Example 1. Bounds on the energy as N–C changes: the cyanate ion, in 6-31G

The cyanate ion (CNO⁻, SMILES N#C[O-]). Its nuclei are fixed at these points, in Å:
N 0 0 −1.241
C 0 0 −0.073
O 0 0 1.14
We keep 16 electrons in 24 localized RHF/6-31G orbitals, and freeze 6 core electrons. They are 8 filled, 4 empty valence and 12 outer. We vary N–C, and find the orbitals anew at each point.

At each point H is the Hamiltonian in those orbitals, defined by its integrals rounded to doubles, and E₀ is its lowest singlet energy, in this finite basis and not the continuum. Energies are in millihartree, measured from −167.10798 hartree. Hartree–Fock means the solution that our iterations reach, which need not be the lowest. Bounds are proved, rounding errors included, and other numbers are only computed. The bounds are rounded outwards, and the windows between them come from the printed numbers. A solve can stop short of its optimum, usually by under 0.1 millihartree, so two solves of the same program can differ slightly.

A lower bound L comes from a semidefinite program that writes H − L as a sum of squares, plus terms that vanish at this electron number and spin. The P, Q and G conditions supply the squares O†O in which O is a sum of terms a_p a_q (P), of terms a†_p a†_q (Q), or of terms a†_p a_q and a constant (G). The T2′ condition supplies (C + u)†(C + u) + (C + v)(C + v)†, whose three-body parts cancel. Here C is a sum of cubic terms a†_p a_q a_r, and u and v are sums of single annihilators. The T1 condition supplies C†C + CC† with C a sum of terms a_p a_q a_r. For a singlet, T1 and T2′ each split by the spin of C, into a doublet and a quartet part. The quartet part of T2′ has no u or v, so it is plain T2. The dual program minimizes the energy over one- and two-electron density matrices that give the vanishing terms a zero mean and no allowed square a negative one. No real state need have these relaxed density matrices. A square's mean is a quadratic form in its coefficients, so each condition says that this form's matrix has no negative eigenvalue. To write it, we normal-order the terms with respect to Hartree–Fock, and count distinct products of spin-orbital operators as orthonormal.

In the tables of lower bounds, each row adds its own conditions to P, Q and G. T2′ there means its doublet part. Some rows restrict the index triples pqr of C, but not u and v. Occupied means filled in Hartree–Fock, and outer orbitals are the empty ones beyond the valence shells. Before the bound comes the lowest eigenvalue of the added matrix at the relaxed density matrices of P, Q and G (in the last row, of T1 and the T2 quartet at those of T2′), in thousandths. A negative eigenvalue is a violation, and any above −0.05 is shown as 0. The charge is the net charge of N, from intrinsic atomic orbitals (built on a minimal ANO-RCC basis), with each outer orbital counted on its own atom.

Upper bounds come from selected-CI trial states of up to about a million determinants. For each state we try two or more choices of orbitals and starting point, suggested by a rough solve with the whole T2′ doublet, and keep the most promising. The number in brackets after each upper bound is the state's second-order perturbation correction, which estimates how far the bound is from the truth, unless the search has missed a lower state. Where a second-order correction has too many terms to sum, we estimate it from a random sample of them. After the rough solve, each solve starts near the trial state's density matrices or from an earlier solution, so a relaxed value that hardly affects the lower bound can stay too close to the trial state's.

To gauge the correlation, we look at some of the strongest pair excitations, which move both electrons of a filled orbital i to an empty one a. Each couples to Hartree–Fock by K = (ia|ia) and lies Δ above it, so mixing in that one alone changes the energy by Δ/2 − √(Δ²/4 + K²). We also test some standard approximations, for the same H, against the bounds, and round them towards the bounds. The Hartree–Fock and coupled-cluster equations have several solutions, and we give the ones that our iterations reach. Our Hartree–Fock solution need not be the lowest, and the approximations' errors depend on it. A leading U means that the method starts from unrestricted Hartree–Fock. Such a method mixes spins, so it may describe a lower state of another spin. We seek an unrestricted Hartree–Fock solution from ten random starts, go on with the most promising, and give it wherever it converges to more than 0.1 below the restricted one. We discard a search that doesn't converge, even if it has already gone far lower.

At 1.17 Å.
Hartree–Fock gives 0.0.
Pair excitations: πx(N–C) → πx*(N–C) has K = 137 and Δ = 995, which give −18.5; σ(C–O) → σ*(C–O) has K = 181 and Δ = 2947, which give −11.1.
Approximations: MP2 −324.9, CCSD −318.1, CCSD(T) −330.4.
The trial state has the natural occupations …, 1.93, 1.93, 0.07, 0.07, … and the charge −0.61, and gives E₀ ≤ −329.8 (−2.0).
conditions | T2′ triples | lowest eigenvalue | E₀ ≥ | window | relaxed charge
P, Q and G alone | 0 | – | −414.8 | 85.0 | −0.59
T1 | – | −11.1 | −390.1 | 60.3 | −0.60
T2 quartet | – | −10.4 | −385.1 | 55.3 | −0.60
T2′ with p occupied | 4608 | −24.7 | −371.2 | 41.4 | −0.60
T2′ with no outer index | 1728 | −22.9 | −397.2 | 67.4 | −0.59
T2′ in full | 13824 | −33.3 | −334.9 | 5.1 | −0.61
T2′, T1 and the T2 quartet | – | −0.2 | −334.9 | 5.1 | −0.61
Too high: MP2 by at least 4.9 and CCSD by at least 11.7. Between the bounds or within 0.1 of them: CCSD(T).

At 1.35 Å, where the nuclei that differ from the full geometry above are at N 0 0 −1.423.
Hartree–Fock gives 41.9.
Pair excitations: πx(N–C) → πx*(N–C–O) has K = 130 and Δ = 805, which give −20.5; σ(N–C) → σ*(N–C) has K = 164 and Δ = 2390, which give −11.2.
Approximations: MP2 −318.2, CCSD −300.6, CCSD(T) −318.3.
The trial state has the natural occupations …, 1.91, 1.91, 0.10, 0.10, … and the charge −0.63, and gives E₀ ≤ −317.6 (−2.5).
conditions | T2′ triples | lowest eigenvalue | E₀ ≥ | window | relaxed charge
P, Q and G alone | 0 | – | −409.5 | 91.9 | −0.61
T1 | – | −12.4 | −384.4 | 66.8 | −0.61
T2 quartet | – | −13.8 | −379.5 | 61.9 | −0.61
T2′ with p occupied | 4608 | −30.6 | −365.5 | 47.9 | −0.61
T2′ with no outer index | 1728 | −27.1 | −390.7 | 73.1 | −0.61
T2′ in full | 13824 | −37.9 | −324.1 | 6.5 | −0.62
T2′, T1 and the T2 quartet | – | −0.3 | −324.1 | 6.5 | −0.62
Too high: CCSD by at least 17.0. Between the bounds or within 0.1 of them: MP2 and CCSD(T).

At 1.55 Å, where the nuclei that differ from the full geometry above are at N 0 0 −1.623.
Hartree–Fock gives 127.6, and unrestricted 119.4 with ⟨S²⟩ = 0.62.
Pair excitations: πx(N–C) → πx*(N–C–O) has K = 114 and Δ = 729, which give −17.4; σ(N–C) → σ*(N–C) has K = 146 and Δ = 1746, which give −12.1.
Approximations: MP2 −251.9, CCSD −232.3, CCSD(T) −256.3, UMP2 −201.5, UCCSD −232.4, UCCSD(T) −251.6.
The trial state has the natural occupations …, 1.89, 1.89, 0.13, 0.13, … and the charge −0.63, and gives E₀ ≤ −255.4 (−3.4).
conditions | T2′ triples | lowest eigenvalue | E₀ ≥ | window | relaxed charge
P, Q and G alone | 0 | – | −354.7 | 99.3 | −0.60
T1 | – | −13.2 | −329.6 | 74.2 | −0.61
T2 quartet | – | −16.7 | −324.8 | 69.4 | −0.61
T2′ with p occupied | 4608 | −39.7 | −311.1 | 55.7 | −0.61
T2′ with no outer index | 1728 | −31.8 | −334.6 | 79.2 | −0.61
T2′ in full | 13824 | −47.5 | −263.9 | 8.5 | −0.63
T2′, T1 and the T2 quartet | – | −0.4 | −263.9 | 8.5 | −0.63
Too high: MP2 by at least 3.5, CCSD by at least 23.1, UMP2 by at least 53.9, UCCSD by at least 23.0 and UCCSD(T) by at least 3.8. Between the bounds or within 0.1 of them: CCSD(T).

At 1.85 Å, where the nuclei that differ from the full geometry above are at N 0 0 −1.923.
Hartree–Fock gives 214.4, and unrestricted 190.9 with ⟨S²⟩ = 0.95.
Pair excitations: πy(C–O) → πy*(C–O) has K = 114 and Δ = 1108, which give −11.6; s(N) → σ*(N–C) has K = 121 and Δ = 1285, which give −11.3.
Approximations: MP2 −124.5, CCSD −138.6, CCSD(T) −166.5, UMP2 −83.3, UCCSD −138.3, UCCSD(T) −162.4.
The trial state has the natural occupations …, 1.86, 1.86, 0.16, 0.16, … and the charge −0.62, and gives E₀ ≤ −165.5 (−3.8).
conditions | T2′ triples | lowest eigenvalue | E₀ ≥ | window | relaxed charge
P, Q and G alone | 0 | – | −276.4 | 110.9 | −0.58
T1 | – | −19.7 | −249.6 | 84.1 | −0.59
T2 quartet | – | −22.3 | −245.8 | 80.3 | −0.58
T2′ with p occupied | 4608 | −58.9 | −233.0 | 67.5 | −0.58
T2′ with no outer index | 1728 | −49.4 | −254.0 | 88.5 | −0.59
T2′ in full | 13824 | −69.4 | −178.3 | 12.8 | −0.61
T2′, T1 and the T2 quartet | – | −2.5 | −177.7 | 12.2 | −0.61
Too high: MP2 by at least 41.0, CCSD by at least 26.9, UMP2 by at least 82.2, UCCSD by at least 27.2 and UCCSD(T) by at least 3.1. Between the bounds or within 0.1 of them: CCSD(T).

At 2.15 Å, where the nuclei that differ from the full geometry above are at N 0 0 −2.223.
Hartree–Fock gives 248.5, and unrestricted 221.1 with ⟨S²⟩ = 0.96.
Pair excitations: s(N) → pz(N) has K = 134 and Δ = 1163, which give −15.2; πy(C–O) → πy*(C–O) has K = 123 and Δ = 1063, which give −14.0.
Approximations: MP2 −57.7, CCSD −79.7, CCSD(T) −103.6, UMP2 −63.2, UCCSD −84.9, UCCSD(T) −104.5.
The trial state has the natural occupations …, 1.85, 1.85, 0.17, 0.17, … and the charge −0.62, and gives E₀ ≤ −104.4 (−3.7).
conditions | T2′ triples | lowest eigenvalue | E₀ ≥ | window | relaxed charge
P, Q and G alone | 0 | – | −226.5 | 122.1 | −0.57
T1 | – | −31.5 | −196.0 | 91.6 | −0.57
T2 quartet | – | −33.3 | −196.0 | 91.6 | −0.56
T2′ with p occupied | 4608 | −76.5 | −184.7 | 80.3 | −0.56
T2′ with no outer index | 1728 | −69.6 | −202.3 | 97.9 | −0.57
T2′ in full | 13824 | −92.9 | −123.3 | 18.9 | −0.59
T2′, T1 and the T2 quartet | – | −3.8 | −122.3 | 17.9 | −0.59
Too high: MP2 by at least 46.7, CCSD by at least 24.7, CCSD(T) by at least 0.8, UMP2 by at least 41.2 and UCCSD by at least 19.5. Between the bounds or within 0.1 of them: UCCSD(T).

At 2.60 Å, where the nuclei that differ from the full geometry above are at N 0 0 −2.673.
Hartree–Fock gives 268.0, and unrestricted 217.7 with ⟨S²⟩ = 1.00.
Pair excitations: s(N) → pz(N) has K = 137 and Δ = 1112, which give −16.6; πy(C–O) → πy*(C–O) has K = 129 and Δ = 1034, which give −15.9.
Approximations: MP2 −23.8, CCSD −40.5, CCSD(T) −56.3, UMP2 −59.1, UCCSD −84.1, UCCSD(T) −105.1.
The trial state has the natural occupations …, 1.84, 1.84, 0.24, 0.11, … and the charge −0.76, and gives E₀ ≤ −58.4 (−2.5).
conditions | T2′ triples | lowest eigenvalue | E₀ ≥ | window | relaxed charge
P, Q and G alone | 0 | – | −190.6 | 132.2 | −0.57
T1 | – | −37.0 | −157.1 | 98.7 | −0.58
T2 quartet | – | −35.1 | −165.9 | 107.5 | −0.56
T2′ with p occupied | 4608 | −76.0 | −155.7 | 97.3 | −0.55
T2′ with no outer index | 1728 | −71.8 | −169.4 | 111.0 | −0.56
T2′ in full | 13824 | −99.1 | −93.1 | 34.7 | −0.59
T2′, T1 and the T2 quartet | – | −8.4 | −89.6 | 31.2 | −0.60
Too low: UCCSD(T) by at least 15.5. Too high: MP2 by at least 34.6, CCSD by at least 17.9 and CCSD(T) by at least 2.1. Between the bounds or within 0.1 of them: UMP2 and UCCSD.

The best bounds put the energy relative to 1.17 Å in these intervals.
point | at least | at most
1.35 Å | 5.7 | 17.3
1.55 Å | 65.9 | 79.5
1.85 Å | 152.1 | 169.4
2.15 Å | 207.5 | 230.5
2.60 Å | 240.2 | 276.5
They prove that 1.17 Å is the lowest of these points.

Example 2. Bounds on the energy as N–C–O changes: the cyanate ion with its N–C–O angle at 180°, in 6-31G

The definitions and methods carry over from above, with every symbol now referring to this example.

The cyanate ion (CNO⁻, SMILES N#C[O-]), with its N–C–O angle set to 180°. Its nuclei are fixed at these points, in Å:
N 0.135 1.234 0
C 0.008 0.072 0
O −0.124 −1.134 0
We keep 16 electrons in 24 localized RHF/6-31G orbitals, and freeze 6 core electrons. They are 8 filled, 4 empty valence and 12 outer. We vary N–C–O, and find the orbitals anew at each point.

Energies are in millihartree, measured from −167.10804 hartree.

Our Hartree–Fock solution need not be the lowest, and the approximations' errors depend on it.

At 75°, where the nuclei that differ from the full geometry above are at O 1.207 0.257 0.
Hartree–Fock gives 271.2.
Pair excitations: πz(N–C) → πz*(N–C) has K = 116 and Δ = 1013, which give −13.1; σ(N–C) → σ*(N–C) has K = 156 and Δ = 3031, which give −8.0.
Approximations: MP2 −26.4, CCSD −34.2, CCSD(T) −44.6.
The trial state has the natural occupations …, 1.94, 1.92, 0.08, 0.07, …, and gives E₀ ≤ −42.9 (−3.3).
conditions | T2′ triples | lowest eigenvalue | E₀ ≥ | window
P, Q and G alone | 0 | – | −143.1 | 100.2
T1 | – | −13.9 | −115.7 | 72.8
T2 quartet | – | −11.4 | −111.1 | 68.2
T2′ with at least two indices occupied | 3584 | −29.5 | −96.3 | 53.4
T2′ in full | 13824 | −37.9 | −49.8 | 6.9
T2′, T1 and the T2 quartet | – | −0.2 | −49.8 | 6.9
Too high: MP2 by at least 16.5 and CCSD by at least 8.7. Between the bounds or within 0.1 of them: CCSD(T).

At 95°, where the nuclei that differ from the full geometry above are at O 1.198 −0.163 0.
Hartree–Fock gives 239.9, and unrestricted 221.8 with ⟨S²⟩ = 0.91.
Pair excitations: σ(C–O) → σ*(C–O) has K = 165 and Δ = 2991, which give −9.1; sp(N) → p(N) has K = 82 and Δ = 844, which give −7.9.
Approximations: MP2 −52.3, CCSD −66.2, CCSD(T) −80.2, UMP2 −29.0, UCCSD −66.3, UCCSD(T) −77.0.
The trial state has the natural occupations …, 1.94, 1.91, 0.12, 0.07, …, and gives E₀ ≤ −78.7 (−3.9).
conditions | T2′ triples | lowest eigenvalue | E₀ ≥ | window
P, Q and G alone | 0 | – | −198.5 | 119.8
T1 | – | −22.6 | −165.8 | 87.1
T2 quartet | – | −19.2 | −162.0 | 83.3
T2′ with at least two indices occupied | 3584 | −36.3 | −153.7 | 75.0
T2′ in full | 13824 | −53.2 | −89.7 | 11.0
T2′, T1 and the T2 quartet | – | −2.3 | −88.6 | 9.9
Too high: MP2 by at least 26.4, CCSD by at least 12.5, UMP2 by at least 49.7, UCCSD by at least 12.4 and UCCSD(T) by at least 1.7. Between the bounds or within 0.1 of them: CCSD(T).

At 115°, where the nuclei that differ from the full geometry above are at O 1.046 −0.557 0.
Hartree–Fock gives 152.0, and unrestricted 126.4 with ⟨S²⟩ = 0.78.
Pair excitations: π(N–C) → π*(N–C) has K = 161 and Δ = 783, which give −31.8; πz(N–C) → πz*(N–C–O) has K = 117 and Δ = 1067, which give −12.7.
Approximations: MP2 −170.5, CCSD −176.3, CCSD(T) −190.1, UMP2 −149.4, UCCSD −175.1, UCCSD(T) −186.5.
The trial state has the natural occupations …, 1.93, 1.85, 0.15, 0.08, …, and gives E₀ ≤ −188.8 (−3.8).
conditions | T2′ triples | lowest eigenvalue | E₀ ≥ | window
P, Q and G alone | 0 | – | −291.0 | 102.2
T1 | – | −16.4 | −263.8 | 75.0
T2 quartet | – | −13.4 | −259.0 | 70.2
T2′ with at least two indices occupied | 3584 | −31.9 | −247.3 | 58.5
T2′ in full | 13824 | −46.0 | −197.0 | 8.2
T2′, T1 and the T2 quartet | – | −0.8 | −196.8 | 8.0
Too high: MP2 by at least 18.3, CCSD by at least 12.5, UMP2 by at least 39.4, UCCSD by at least 13.7 and UCCSD(T) by at least 2.3. Between the bounds or within 0.1 of them: CCSD(T).

At 135°, where the nuclei that differ from the full geometry above are at O 0.768 −0.873 0.
Hartree–Fock gives 64.8, and unrestricted 61.3 with ⟨S²⟩ = 0.33.
Pair excitations: π(N–C) → π*(N–C) has K = 155 and Δ = 887, which give −26.3; πz(N–C) → πz*(N–C) has K = 132 and Δ = 1003, which give −17.1.
Approximations: MP2 −266.0, CCSD −260.5, CCSD(T) −273.7, UMP2 −241.4, UCCSD −260.3, UCCSD(T) −272.4.
The trial state has the natural occupations …, 1.93, 1.91, 0.10, 0.08, …, and gives E₀ ≤ −272.1 (−3.6).
conditions | T2′ triples | lowest eigenvalue | E₀ ≥ | window
P, Q and G alone | 0 | – | −364.0 | 91.9
T1 | – | −12.5 | −338.9 | 66.8
T2 quartet | – | −12.3 | −333.9 | 61.8
T2′ with at least two indices occupied | 3584 | −27.9 | −321.2 | 49.1
T2′ in full | 13824 | −37.6 | −279.1 | 7.0
T2′, T1 and the T2 quartet | – | −0.4 | −279.1 | 7.0
Too high: MP2 by at least 6.1, CCSD by at least 11.6, UMP2 by at least 30.7 and UCCSD by at least 11.8. Between the bounds or within 0.1 of them: CCSD(T) and UCCSD(T).

At 155°, where the nuclei that differ from the full geometry above are at O 0.4 −1.076 0.
Hartree–Fock gives 17.4.
Pair excitations: π(N–C) → π*(N–C) has K = 142 and Δ = 966, which give −20.4; πz(N–C) → πz*(N–C) has K = 136 and Δ = 994, which give −18.3.
Approximations: MP2 −310.0, CCSD −303.3, CCSD(T) −315.9.
The trial state has the natural occupations …, 1.93, 1.93, 0.08, 0.07, …, and gives E₀ ≤ −314.4 (−3.0).
conditions | T2′ triples | lowest eigenvalue | E₀ ≥ | window
P, Q and G alone | 0 | – | −401.8 | 87.4
T1 | – | −11.1 | −377.2 | 62.8
T2 quartet | – | −11.0 | −372.2 | 57.8
T2′ with at least two indices occupied | 3584 | −25.7 | −359.4 | 45.0
T2′ in full | 13824 | −34.2 | −320.6 | 6.2
T2′, T1 and the T2 quartet | – | −0.2 | −320.6 | 6.2
Too high: MP2 by at least 4.4 and CCSD by at least 11.1. Between the bounds or within 0.1 of them: CCSD(T).

At 180°.
Hartree–Fock gives 0.0.
Pair excitations: π(N–C) → π*(N–C) has K = 137 and Δ = 994, which give −18.5; σ(C–O) → σ*(C–O) has K = 181 and Δ = 2946, which give −11.1.
Approximations: MP2 −325.1, CCSD −318.2, CCSD(T) −330.6.
The trial state has the natural occupations …, 1.93, 1.93, 0.07, 0.07, …, and gives E₀ ≤ −329.8 (−2.4).
conditions | T2′ triples | lowest eigenvalue | E₀ ≥ | window
P, Q and G alone | 0 | – | −415.0 | 85.2
T1 | – | −11.1 | −390.3 | 60.5
T2 quartet | – | −10.4 | −385.3 | 55.5
T2′ with at least two indices occupied | 3584 | −25.5 | −372.6 | 42.8
T2′ in full | 13824 | −33.3 | −335.1 | 5.3
T2′, T1 and the T2 quartet | – | −0.2 | −335.1 | 5.3
Too high: MP2 by at least 4.7 and CCSD by at least 11.6. Between the bounds or within 0.1 of them: CCSD(T).

The best bounds put the energy relative to 180° in these intervals.
point | at least | at most
75° | 280.0 | 292.2
95° | 241.2 | 256.4
115° | 133.0 | 146.3
135° | 50.7 | 63.0
155° | 9.2 | 20.7
They prove that 180° is the lowest of these points.

Example 3. Bounds on the energy as N–H4 changes: fluoramine, in 6-31G

The definitions and methods carry over from above, with every symbol now referring to this example.

Fluoramine (FH₂N, SMILES NF). Its nuclei are fixed at these points, in Å:
N 0.138 −0.032 −0.661
F −0.025 0.02 0.73
H3 −0.467 −0.803 −0.953
H4 −0.27 0.845 −0.992
We keep 14 electrons in 20 localized RHF/6-31G orbitals, and freeze 4 core electrons. They are 7 filled, 3 empty valence and 10 outer. We vary N–H4, and find the orbitals anew at each point.

Energies are in millihartree, measured from −154.90790 hartree.

Our Hartree–Fock solution need not be the lowest, and the approximations' errors depend on it.

At 1.02 Å.
Hartree–Fock gives 0.0.
Pair excitations: σ(N–F) → σ*(N–F) has K = 215 and Δ = 1737, which give −26.2; σ(N–H3) → σ*(N–H3) has K = 172 and Δ = 1878, which give −15.6.
Approximations: MP2 −234.4, CCSD −246.4, CCSD(T) −250.4.
The trial state has the natural occupations …, 1.97, 1.94, 0.06, 0.03, …, and gives E₀ ≤ −250.9 (−0.39).
conditions | T2′ triples | lowest eigenvalue | E₀ ≥ | window
P, Q and G alone | 0 | – | −300.3 | 49.4
T1 | – | −9.3 | −283.3 | 32.4
T2 quartet | – | −8.1 | −280.5 | 29.6
T2′ with no outer index | 1000 | −11.5 | −293.0 | 42.1
T2′ in full | 8000 | −22.2 | −252.6 | 1.7
T2′, T1 and the T2 quartet | – | 0 | −252.6 | 1.7
Too high: MP2 by at least 16.5, CCSD by at least 4.5 and CCSD(T) by at least 0.5.

At 1.20 Å, where the nuclei that differ from the full geometry above are at H4 −0.34 0.998 −1.051.
Hartree–Fock gives 22.9.
Pair excitations: σ(N–F) → σ*(N–F) has K = 214 and Δ = 1740, which give −25.9; σ(N–H4) → σ*(N–H4) has K = 177 and Δ = 1385, which give −22.3.
Approximations: MP2 −218.1, CCSD −231.3, CCSD(T) −235.8.
The trial state has the natural occupations …, 1.95, 1.94, 0.06, 0.04, …, and gives E₀ ≤ −236.3 (−0.46).
conditions | T2′ triples | lowest eigenvalue | E₀ ≥ | window
P, Q and G alone | 0 | – | −287.5 | 51.2
T1 | – | −10.7 | −270.0 | 33.7
T2 quartet | – | −9.1 | −267.4 | 31.1
T2′ with no outer index | 1000 | −13.3 | −279.4 | 43.1
T2′ in full | 8000 | −24.5 | −238.2 | 1.9
T2′, T1 and the T2 quartet | – | −0.1 | −238.2 | 1.9
Too high: MP2 by at least 18.2, CCSD by at least 5.0 and CCSD(T) by at least 0.5.

At 1.45 Å, where the nuclei that differ from the full geometry above are at H4 −0.44 1.211 −1.132.
Hartree–Fock gives 76.9, and unrestricted 76.7 with ⟨S²⟩ = 0.08.
Pair excitations: σ(N–H4) → σ*(N–H4) has K = 180 and Δ = 919, which give −34.0; σ(N–F) → σ*(N–F) has K = 214 and Δ = 1743, which give −25.9.
Approximations: MP2 −174.2, CCSD −190.8, CCSD(T) −196.5, UMP2 −169.8, UCCSD −190.7, UCCSD(T) −196.4.
The trial state has the natural occupations …, 1.94, 1.91, 0.09, 0.06, …, and gives E₀ ≤ −197.1 (−0.58).
conditions | T2′ triples | lowest eigenvalue | E₀ ≥ | window
P, Q and G alone | 0 | – | −251.0 | 53.9
T1 | – | −11.4 | −232.9 | 35.8
T2 quartet | – | −9.7 | −230.5 | 33.4
T2′ with no outer index | 1000 | −15.3 | −242.3 | 45.2
T2′ in full | 8000 | −26.9 | −199.4 | 2.3
T2′, T1 and the T2 quartet | – | −0.1 | −199.4 | 2.3
Too high: MP2 by at least 22.9, CCSD by at least 6.3, CCSD(T) by at least 0.6, UMP2 by at least 27.3, UCCSD by at least 6.4 and UCCSD(T) by at least 0.7.

At 1.80 Å, where the nuclei that differ from the full geometry above are at H4 −0.579 1.512 −1.245.
Hartree–Fock gives 150.0, and unrestricted 106.8 with ⟨S²⟩ = 0.78.
Pair excitations: σ(N–H4) → σ*(N–H4) has K = 186 and Δ = 548, which give −57.2; σ(N–F) → σ*(N–F) has K = 213 and Δ = 1746, which give −25.6.
Approximations: MP2 −118.1, CCSD −143.7, CCSD(T) −152.9, UMP2 −111.2, UCCSD −141.9, UCCSD(T) −150.3.
The trial state has the natural occupations …, 1.94, 1.76, 0.24, 0.06, …, and gives E₀ ≤ −153.4 (−0.85).
conditions | T2′ triples | lowest eigenvalue | E₀ ≥ | window
P, Q and G alone | 0 | – | −210.9 | 57.5
T1 | – | −10.7 | −192.4 | 39.0
T2 quartet | – | −10.8 | −190.3 | 36.9
T2′ with no outer index | 1000 | −16.7 | −201.9 | 48.5
T2′ in full | 8000 | −28.7 | −156.4 | 3.0
T2′, T1 and the T2 quartet | – | −0.3 | −156.4 | 3.0
Too high: MP2 by at least 35.3, CCSD by at least 9.7, CCSD(T) by at least 0.5, UMP2 by at least 42.2, UCCSD by at least 11.5 and UCCSD(T) by at least 3.1.

At 2.15 Å, where the nuclei that differ from the full geometry above are at H4 −0.719 1.813 −1.359.
Hartree–Fock gives 208.9, and unrestricted 109.4 with ⟨S²⟩ = 0.94.
Pair excitations: σ(N–H4) → σ*(N–H4) has K = 194 and Δ = 350, which give −86.3; σ(N–F) → σ*(N–F) has K = 213 and Δ = 1750, which give −25.6.
Approximations: MP2 −80.3, CCSD −117.8, CCSD(T) −133.1, UMP2 −103.7, UCCSD −120.5, UCCSD(T) −126.7.
The trial state has the natural occupations …, 1.94, 1.53, 0.48, 0.06, …, and gives E₀ ≤ −132.4 (−0.80).
conditions | T2′ triples | lowest eigenvalue | E₀ ≥ | window
P, Q and G alone | 0 | – | −191.1 | 58.7
T1 | – | −10.2 | −172.7 | 40.3
T2 quartet | – | −12.3 | −171.0 | 38.6
T2′ with no outer index | 1000 | −17.1 | −182.5 | 50.1
T2′ in full | 8000 | −28.8 | −135.7 | 3.3
T2′, T1 and the T2 quartet | – | −0.4 | −135.6 | 3.2
Too high: MP2 by at least 52.1, CCSD by at least 14.6, UMP2 by at least 28.7, UCCSD by at least 11.9 and UCCSD(T) by at least 5.7. Between the bounds or within 0.1 of them: CCSD(T).

At 2.65 Å, where the nuclei that differ from the full geometry above are at H4 −0.918 2.242 −1.521.
Hartree–Fock gives 269.3, and unrestricted 108.7 with ⟨S²⟩ = 1.00.
Pair excitations: σ(N–H4) → σ*(N–H4) has K = 209 and Δ = 207, which give −129.7; σ(N–F) → σ*(N–F) has K = 214 and Δ = 1758, which give −25.7.
Approximations: MP2 −56.8, CCSD −103.9, CCSD(T) −128.9, UMP2 −102.9, UCCSD −116.4, UCCSD(T) −121.0.
The trial state has the natural occupations …, 1.94, 1.26, 0.74, 0.06, …, and gives E₀ ≤ −123.6 (−0.62).
conditions | T2′ triples | lowest eigenvalue | E₀ ≥ | window
P, Q and G alone | 0 | – | −181.5 | 57.9
T1 | – | −9.5 | −163.6 | 40.0
T2 quartet | – | −13.8 | −162.3 | 38.7
T2′ with no outer index | 1000 | −18.5 | −173.6 | 50.0
T2′ in full | 8000 | −28.2 | −126.8 | 3.2
T2′, T1 and the T2 quartet | – | −0.5 | −126.8 | 3.2
Too low: CCSD(T) by at least 2.1. Too high: MP2 by at least 66.8, CCSD by at least 19.7, UMP2 by at least 20.7, UCCSD by at least 7.2 and UCCSD(T) by at least 2.6.

The best bounds put the energy relative to 1.02 Å in these intervals.
point | at least | at most
1.20 Å | 12.7 | 16.3
1.45 Å | 51.5 | 55.5
1.80 Å | 94.5 | 99.2
2.15 Å | 115.3 | 120.2
2.65 Å | 124.1 | 129.0
They prove that 1.02 Å is the lowest of these points.